Ground-state bootstrap of a circuit of four Josephson junctions on three islands

Superconducting islands 1, 2 and 3 and the ground, 0, are joined by the junctions 1–2 (area 2), 2–0, 2–3 (flux phase π) and 3–0. A junction of the default area, 1, has capacitance C and Josephson energy 2, in units of e²/2C. A further capacitance 2C joins each of 1–0, 2–0 and 3–0. H = 4nᵀc⁻¹n + V, where c is the capacitance matrix in units of C, nⱼ = −i ∂/∂φⱼ counts Cooper pairs, with no cut-off, and
  V = −2 cos φ₂ − 2 cos φ₃ − 4 cos(φ₁ − φ₂) + 2 cos(φ₂ − φ₃).
Bound the ground energy E₀ on both sides.

Bounds, including derived ones, are rounded outwards (lower ones down, upper ones up). Gaps and growth factors come from the printed numbers.

Here c = [4, −2, 0; −2, 6, −1; 0, −1, 4], so the charging energy is (23n₁² + 16n₁n₂ + 4n₁n₃ + 16n₂² + 8n₂n₃ + 20n₃²)/19. The ground state is invariant under (φ₁, φ₂, φ₃) → (−φ₁, −φ₂, −φ₃). For an angle θ, write i[H, θ] = 2κm with [θ, m] = i, and V′ = i[m, V]. The stationarity of m sin tθ is the recursion 2κt⟨m cos tθ m⟩ = ⟨V′ sin tθ⟩ − ½κt³⟨cos tθ⟩. For instance, at t = 1:
  θ = φ₁ − φ₂: κ = 23/19, m = (15n₁ − 8n₂ − 2n₃)/23, V′ = (−16 sin φ₂ − 4 sin φ₃ + 92 sin(φ₁ − φ₂) + 12 sin(φ₂ − φ₃))/23
    ⟨m cos θ m⟩ = (1748 + 304⟨cos φ₁⟩ − 228⟨cos(φ₁ − φ₃)⟩ − 529⟨cos(φ₁ − φ₂)⟩ + 76⟨cos(φ₁ − φ₂ + φ₃)⟩ − 76⟨cos(φ₁ − φ₂ − φ₃)⟩ − 304⟨cos(φ₁ − 2φ₂)⟩ − 1748⟨cos(2φ₁ − 2φ₂)⟩ + 228⟨cos(φ₁ − 2φ₂ + φ₃)⟩)/2116
  θ = φ₂: κ = 16/19, m = 0.5n₁ + n₂ + 0.25n₃, V′ = 2 sin φ₂ + 0.5 sin φ₃ − 2 sin(φ₁ − φ₂) − 1.5 sin(φ₂ − φ₃)
    ⟨m cos θ m⟩ = (76 + 76⟨cos φ₁⟩ − 32⟨cos φ₂⟩ − 57⟨cos φ₃⟩ − 76⟨cos 2φ₂⟩ − 19⟨cos(φ₂ + φ₃)⟩ + 19⟨cos(φ₂ − φ₃)⟩ − 76⟨cos(φ₁ − 2φ₂)⟩ + 57⟨cos(2φ₂ − φ₃)⟩)/128

For a real periodic F, H is the local energy ε = (H exp F)/exp F plus a positive form in the operators ∂ⱼ − ∂ⱼF. Take
  F = 0.7 cos φ₂ + 0.6 cos φ₃ + 1.1 cos(φ₁ − φ₂) − 0.6 cos(φ₂ − φ₃)
  ∂₁F = −1.1 sin(φ₁ − φ₂)
  ∂₂F = −0.7 sin φ₂ + 1.1 sin(φ₁ − φ₂) + 0.6 sin(φ₂ − φ₃)
  ∂₃F = −0.6 sin φ₃ − 0.6 sin(φ₂ − φ₃)
  ε = (−5295 − 1232 cos φ₁ − 4208 cos φ₂ − 4192 cos φ₃ + 792 cos(φ₁ − φ₃) − 10140 cos(φ₁ − φ₂) + 784 cos 2φ₂ + 336 cos(φ₂ + φ₃) + 3904 cos(φ₂ − φ₃) + 720 cos 2φ₃ − 264 cos(φ₁ − φ₂ + φ₃) + 264 cos(φ₁ − φ₂ − φ₃) + 1232 cos(φ₁ − 2φ₂) − 1008 cos(2φ₂ − φ₃) − 1152 cos(φ₂ − 2φ₃) + 2783 cos(2φ₁ − 2φ₂) − 792 cos(φ₁ − 2φ₂ + φ₃) + 1008 cos(2φ₂ − 2φ₃))/3800
A sum of squares proves ε ≥ −4.78, so E₀ ≥ −4.78.

At level L, an operator O combines products of up to L of V's exponentials, and of up to L − 1 with one nⱼ. Every state has ⟨O†O⟩ ≥ 0, and the ground state is stationary and has ⟨O†[H, O]⟩ ≥ 0 too. The least and greatest ⟨H⟩ that they allow bound E₀, by exactly checked semidefinite duals. The gap is from the lower bound to the best trial energy, relative to the zero-point energy, E₀ − min V ≈ 2.85.

L | operators | lower, from ⟨O†O⟩ alone | lower | upper | gap | seconds
1 | 12 | −4.63 | −4.46 | none | 0.11 | 0.1
2 | 62 | −4.178 | −4.1541 | −3.31 | 0.0029 | 6

Trial states give E₀ ≤ −3.25 (a product state) and E₀ ≤ −4.1459 (all |nⱼ| ≤ 9). With constraints left out at level 2:

restriction | lower | distance from the best trial energy grows by
no exponential multiplies an nⱼ | −4.205 | ×7.2
no new operator uses φ₁ − φ₂ | −4.27 | ×15
no new operator uses φ₂ | −4.184 | ×4.6
no new operator uses φ₂ − φ₃ | −4.175 | ×3.5
no new operator uses φ₃ | −4.182 | ×4.4

The constraints bound other means too. The last two columns are uncertified.

mean of | certified at level 2, with ⟨H⟩ ≤ the trial energy | an optimum of ⟨O†O⟩ ≥ 0 at level 1 | product state
cos(φ₁ − φ₂) | [0.8013, 0.8083] | 0.81 | 0.67
cos φ₂ | [0.45, 0.56] | 0.48 | 0.64
cos(φ₂ − φ₃) | [−0.24, −0.11] | −0.30 | −0.084
cos φ₃ | [0.29, 0.43] | 0.40 | 0.36
n₁² | [0.581, 0.607] | 0.49 | 0.52
n₁n₂ | [−0.538, −0.510] | −0.42 | 0 within 10⁻⁴
n₃² | [0.190, 0.266] | 0.23 | 0.29

O = −sin φ₂ + 0.7 sin φ₃ − 0.2 sin(φ₁ − φ₂) − 0.4 sin(φ₂ − φ₃) has zero mean, ⟨O[H, O]⟩ ≤ 0.896 and ⟨O²⟩ ≥ 1.555, so E₁ − E₀ ≤ 0.577 (diagonalization gives 0.436). With a flux phase of 0 on junction 2–3 instead, level 2 and a trial state put E₀ in [−6.1719, −6.1664], lower by at least 2.01. The harmonic approximation min V + ½Σω, with min V ≈ −7 and ω ≈ 1.36, 2.06, 3.21, gives −3.685, which is provably too high.